Exactly solvable pieces for the mixed-spin (1/2, 2) Heisenberg model on the boracite net

Spins 1/2 (A sites) and 2 (B sites) sit on the infinite boracite net (four- and three-coordinated sites). Its 3D cell has seven sites (A1 to A3, B1 to B4), and B4(1,0,0) is B4 shifted by (1,0,0) cells. Each cell's twelve bonds are equivalent, with J = 1: A1–B1, A1–B2, A1–B3, A1–B4(1,0,0), A2–B1, A2–B2(−1,−1,0), A2–B3(0,−1,0), A2–B4, A3–B1(0,0,1), A3–B2(−1,0,1), A3–B3, A3–B4.
H = Σ J Sᵢ·Sⱼ counts each bond once, with ħ = 1. Bound the ground-state energy per site, e.

Decimal bounds are rounded outwards (lower ones down, upper ones up). Gaps and percentages come from the printed numbers.

Let c be the mean of ⟨S·S⟩ over the bonds. There are 12/7 bonds per site, so e = (12/7)c. An operator inequality on a small piece, averaged over its symmetry copies, constrains c in any state. Minimizing e under such constraints gives a lower bound. A piece's sites are numbered as listed, and a sum of spins shares its letter with its quantum number.

Single bonds allow −3/2 ≤ c ≤ 1 for spins 1/2 and 2, so e ≥ −18/7, with the optimum c = −3/2.

Stars.
(a) On the four-arm star {A1, B1, B2, B3, B4(1,0,0)}, K = S₂+S₃+S₄+S₅ and T = S₁+K give S₁·K = (1/2)T(T+1) − (1/2)K(K+1) − 3/8, with minimum −9/2 at (K, T) = (8, 15/2) (next −4 at (7, 13/2), then −7/2 at (6, 11/2)). Its four bonds give 4c ≥ −9/2, which the last optimum's −6 violates.
By (a), e = (3/7)(4c) ≥ −27/14, now at c = −9/8.

Trial states give upper bounds.
Put B1, B2, B3 and B4 down and A1, A2 and A3 up in every cell. Then 12 of 12 bonds are antiparallel, so c = −1 and e ≤ −12/7 < −1.7142.
On each antiparallel bond, with i up and j down, now apply exp(−2iθ SˣᵢSʸⱼ), and write s = sin θ, u = cos θ. These gates commute, and a partner of spin S shortens a site's mean spin by u^(2S). Summing 2S over a site's partners gives m = 16 (A1, A2, A3) and 3 (B1, B2, B3, B4). With g = uᵐ⁻¹, a gated bond's ⟨S·S⟩ is multiplied by gᵢgⱼ + s(gᵢ + gⱼ):
  c = −u¹⁷ − su² − su¹⁵
At s = 0.11, c ≈ −1.11077 and e ≤ −1.9041.

Each row keeps the pieces above it, except in the last column. Gaps run from the exact fractions above to the −1.9041 of the gated state, relative to its magnitude.
pieces added | inequalities kept for these pieces (the strongest for each left side) | e ≥ | gap | e ≥ from these and single bonds
single bonds | 2 | −2.5715 | 35% | −2.5715
stars | 1 | −1.9286 | 1.3% | −1.9286

So −1.9286 ≤ e ≤ −1.9041.